Two-dimensional H₂⁺ at a bond length of 0.4 in an elliptical cavity: finding a lower bound with a short, complete proof

An electron moves in the xz plane around two fixed nuclei on the z axis: A, of charge 1, at z = −0.2, and B, of charge 1, at z = 0.2. Its distances are a from A and b from B. A hard wall confines it to a + b ≤ 1.2. E is the ground-state energy. In atomic units, without the constant Coulomb energy between A and B,
  H = −∇²/2 + V, with V = −1/a − 1/b.
A large variational calculation gives E ≈ −2.16138 (computed). The task is to prove a lower bound without a basis set.

The configurations are |a − b| ≤ 0.4 ≤ a + b ≤ 1.2. Let c = (a² + b² − 0.16)/(2ab), the cosine of the angle between the directions to A and B. The lowest state is unique and has no nodes, so it is a function of a and b that is symmetric in a and b. With Δ = ∇²,
  |∇a|² = 1, |∇b|² = 1, ∇a·∇b = c, Δa = 1/a, Δb = 1/b.

The local energy of φ = exp(−S) is
  W = Hφ/φ = V + ΔS/2 − |∇S|²/2.
For any state ψ of this form, integration by parts gives ⟨ψ|H − W|ψ⟩ = ∫|∇ψ − ψ∇φ/φ|²/2 ≥ 0, so E ≥ inf W (Barta's inequality). Here S must be finite inside the region. It may have cusps, but no kink across a line, which would add a delta function to W. To be checked by hand, the proof must be short, so allow at most 35 terms in the numerator of W minus a constant, as one fraction in a and b. Limits are for ε → 0⁺. Proved bounds are rounded outwards.

A beam search adds simple terms to S one at a time, within that limit, with constants sized from the variational calculation. At each step it keeps up to three forms of S, judged by their gap to the computed E and the length of the numerator, and in all it tries about 13. The steps below retrace the start of the winning form, and show in hindsight that all but the last fall short of the final bound. Each new term is compared with others that are picked afterwards, from those that do clearly worse, or from the best few of those that are too long for the search.

Start with S = α(a + b) + β ln(1.2 − a − b), for which
  W = (α − 2)/(2a) + (α − 2)/(2b) − β/(2a(1.2 − a − b)) − β/(2b(1.2 − a − b)) − β/(1.2 − a − b)² − βc/(1.2 − a − b)² − (α − β/(1.2 − a − b))² − c(α − β/(1.2 − a − b))².
A search over simple configurations finds a few that bound inf W from above.
  At a = 0.4 − 0.5ε, b = 0.5ε (at B), εW tends to C₁ = α − 5β/4 − 2, which must not be negative.
  At a = 0.6, b = 0.2 (on the axis, on the side of B), W is W₁ = −2α² + 10αβ − 25β²/2 + 10α/3 − 125β/6 − 20/3.
So inf W ≤ W₁ + 10C₁ = −2α² + 10αβ − 25β²/2 + 40α/3 − 100β/3 − 80/3 = −40/9 − (6α − 15β − 20)²/18. Whatever the coefficients, that is at most −4.4.

Some candidates for a term γf, with all the coefficients optimized (computed):
  f | terms in the numerator | best γ | inf W
  ab | 26 | 1.5 | −3.23
  ln(1 + a + b) | 28 | 0.56 | −4.18
  ln(0.2 + a² + b²) | 45 | −0.21 | −2.61
  ln(0.1 + ab) | 37 | 0.12 | −2.65
  a² + b² | 26 | −0.74 | −3.09
Another candidate within the limit, (a − b)², does better at this step. But the winning form has f = a² + b², for which Δf = 8, so that S = α(a + b) + β ln(1.2 − a − b) + γ(a² + b²).
The winning form has one more term, ab, which raises inf W to about −2.212 (computed). But no short proof is found beyond this step, so stop here.
This step's optimum has α ≈ 0.881, β ≈ −1.00 and γ ≈ −0.737. To leave room to round the coefficients, aim for E ≥ −3.2. No short proof of that is found, so settle for E ≥ −3.4.

Round the coefficients to fractions one at a time, optimizing the rest again. Repeat with larger denominators, and keep the shortest proof found. With S = a + b − ln(1.2 − a − b) − 3(a² + b²)/4,
  ∂S/∂a = 1 − 3a/2 + 1/(1.2 − a − b) = (22 − 28a − 10b + 15a² + 15ab)/(2(6 − 5a − 5b))
  ∂S/∂b = 1 − 3b/2 + 1/(1.2 − a − b) = (22 − 10a − 28b + 15ab + 15b²)/(2(6 − 5a − 5b))
  ΔS = 1/a + 1/b − 6 + 1/(a(1.2 − a − b)) + 1/(b(1.2 − a − b)) + 2(1 + c)/(1.2 − a − b)²
Multiply W + 3.4 by D = 200ab(6 − 5a − 5b)², which is positive, one part at a time:
  D(V + 3.4) = −7200a − 7200b + 12000a² + 48480ab + 12000b² − 5000a³ − 55800a²b − 55800ab² − 5000b³ + 17000a³b + 34000a²b² + 17000ab³
  DΔS/2 = −400 + 6600a + 6600b − 6000a² − 33600ab − 6000b² + 2500a³ + 43500a²b + 43500ab² + 2500b³ − 15000a³b − 30000a²b² − 15000ab³
  D|∇S|²/2 = 25ab(22 − 28a − 10b + 15a² + 15ab)² + (22 − 10a − 28b + 15ab + 15b²)(22 − 28a − 10b + 15a² + 15ab)(−4 + 25a² + 25b²) + 25ab(22 − 10a − 28b + 15ab + 15b²)²
    = −1936 + 3344a + 3344b + 9660a² + 18024ab + 9660b² − 20300a³ − 58740a²b − 58740ab² − 20300b³ + 15250a⁴ + 76300a³b + 89700a²b² + 76300ab³ + 15250b⁴ − 3750a⁵ − 45750a⁴b − 64500a³b² − 64500a²b³ − 45750ab⁴ − 3750b⁵ + 11250a⁵b + 22500a⁴b² + 22500a³b³ + 22500a²b⁴ + 11250ab⁵
  N = D(W + 3.4) = 1536 − 3944a − 3944b − 3660a² − 3144ab − 3660b² + 17800a³ + 46440a²b + 46440ab² + 17800b³ − 15250a⁴ − 74300a³b − 85700a²b² − 74300ab³ − 15250b⁴ + 3750a⁵ + 45750a⁴b + 64500a³b² + 64500a²b³ + 45750ab⁴ + 3750b⁵ − 11250a⁵b − 22500a⁴b² − 22500a³b³ − 22500a²b⁴ − 11250ab⁵
Using the symmetry, put a = 4/5 − v/5 − 2w/5 and b = 2/5 + v/5 − 2w/5, with 0 ≤ v ≤ 1 and 0 ≤ w ≤ 1. Then
  25N = 32wN₁
  N₁ = 1475 − 4246w + 44vw + 3752w² + 50v²w − 1336w³ − 72v³w + 768w⁴ + 18v⁴w − 288w⁵
    = 110(3 − 4w)² + 60(1 − w)(2 − 3w)² + 5(1 − w³)(2 − 3w)² + (1 − w)³(449 + 174w + 549w² + 20w³)/2 + 28v²w(1 − v) + 44vw(1 − v²) + 1/2 + w/2 + 22v²w + w³ + 3w⁴/2 + 18v⁴w + 3w⁵/2 + 10w⁶
In the final forms, every term is a product of squares and of factors that are nonnegative in the allowed ranges, so W ≥ −3.4 everywhere, and E ≥ −3.4.